Magnetization steps of spins 1 on a triakis tetrahedron

All 8 sites have spin s = 1. H = Σ J Sᵢ·Sⱼ over 18 bonds:
J = 1 on the path 1–2–…–8, 1–4, 1–7, 2–4, 2–6, 2–7, 2–8, 3–6, 4–6, 4–7, 5–7, 6–8
Bound the lowest energy E(S) of each total spin. With M the total Sᶻ, which M are provably the ground state's in H − hM?

Bounds on E(S) are rounded outwards (lower ones down, upper ones up), and the largest ε is rounded up. Gaps, steps and percentages come from the printed numbers.

The polarized state has E(8) = 18×1 = 18. A magnon Σ uᵢS⁻ᵢ lowers this by ε if εuᵢ = Σⱼ J sⱼ(uᵢ − uⱼ). Here Σⱼ J sⱼ is 3 on {1,3,5,8} and 6 on {2,4,6,7}, which leads to ε(ε − 6)(ε² − 10ε + 20)³ = 0. The largest ε is the top root of ε² − 10ε + 20, just under 7.2361 (3-fold). With each spin split into 2s spins 1/2, magnons are bosons whose hard cores and SᶻSᶻ repulsion (J > 0) only raise the energy, so E(8 − k) ≥ 18 − 7.2361k, and ε is the saturation field.

For S = 2, split H − 0.75M into solvable pieces and their symmetry images, whose minima add up to a lower bound. S(A) sums the spins on the sites A, and a ⊗ b → c gives the sizes of two spins and of their sum. M′ is a piece's own M:
  0.25 S(1,2,4,7)² is least at spin 0: 0.25×0 = 0; likewise S(2,3,4,6)², S(2,6,7,8)² and S(4,5,6,7)²
  0.25 S(1,3)·S(2,4) − 0.25M′ is least at 2 ⊗ 2 → 0: 0.25×(−6) − 0.25×0 = −1.5 [6 images]
Bonds in several pieces get their full J: 0.5 + 2×0.25 = 1 on 1–2; 2×0.5 = 1 on 2–4 (and bonds equivalent by symmetry). The pieces' fields total 3×0.25 = 0.75 on every site. Subtract the squares' s(s+1) terms, 8. The sum is −6×1.5 − 8 = −17, so at M = S, E(S) ≥ −17 + 0.75S.

A moment bound minimizes ⟨H⟩ requiring only ⟨O†O⟩ ≥ 0 for spin polynomials O of a given degree (at degree 3, scalars and vectors on connected sites), and that S² acts as S(S+1) in the moments used. From degree 2 it also uses two facts about a sector's lowest state: ⟨[H, Sᵢ·Sⱼ×Sₖ]⟩ = 0, and ⟨[O, [H, O]]⟩ ≥ 0 for O = Σ c Sᵢ·Sⱼ. At S = 2 the sizes are 4 (<0.1 s), 36 (<0.1 s) and 186 (0.2 s) moments. Certified bounds on E(S), with the pieces retuned for each S:
S | multiplets | magnons ≥ | pieces ≥ | degree 1 ≥ | degree 2 ≥ | degree 3 ≥ | trial ≤
7 | 7 | 10.763 | 10.000 | 4.378 | 10.715 | 10.763 | 10.764
6 | 28 | 3.527 | 2.714 | −1.379 | 4.453 | 4.523 | 4.525
5 | 76 | −3.709 | −3.875 | −6.081 | −0.782 | −0.685 | −0.643
4 | 154 | −10.945 | −8.667 | −9.715 | −4.983 | −4.841 | −4.810
3 | 238 | −18.181 | −12.500 | −12.265 | −8.095 | −7.916 | −7.808
2 | 280 | −25.417 | −15.500 | −13.697 | −10.064 | −9.866 | −9.786
1 | 232 | −32.653 | −16.000 | −13.939 | −10.924 | −10.686 | −10.593
0 | 91 | −39.889 | −16.000 | −12.001 | −10.623 | −10.505 | −10.495
At S = 0 the degree 3 minimization didn't converge, so that bound holds but may be needlessly low.

Relative to the spectrum's width, about 18 + 10.593 = 28.593, the worst gaps to the trial energies are 103% for magnons (at S = 0), 20% for pieces (at S = 2), 22% for degree 1 (at S = 7), 1.2% for degree 2 (at S = 1) and 0.38% for degree 3 (at S = 3).

M = S is lowest wherever its trial energy − hS is below the lower bound − hS′ of every other spin S′. That proves these steps below saturation:
  M = 1 between h = 0 and −9.866 + 10.593 = 0.727
  M = 2 between h = −9.786 + 10.686 = 0.9 and −7.916 + 9.786 = 1.87
  M = 3 between h = −7.808 + 9.866 = 2.058 and −4.841 + 7.808 = 2.967
  M = 4 between h = −4.81 + 7.916 = 3.106 and −0.685 + 4.81 = 4.125
  M = 5 between h = −0.643 + 4.841 = 4.198 and 4.523 + 0.643 = 5.166
  M = 6 between h = 4.525 + 0.685 = 5.21 and 10.763 − 4.525 = 6.238
  M = 7 between h = 10.764 − 4.523 = 6.241 and 18 − 10.764 = 7.236
The widest of these, at 3/4 of the full M, spans 14% of the saturation field. With the upper and lower bounds swapped, the same test shows that S = 0 is never lowest at any h ≥ 0.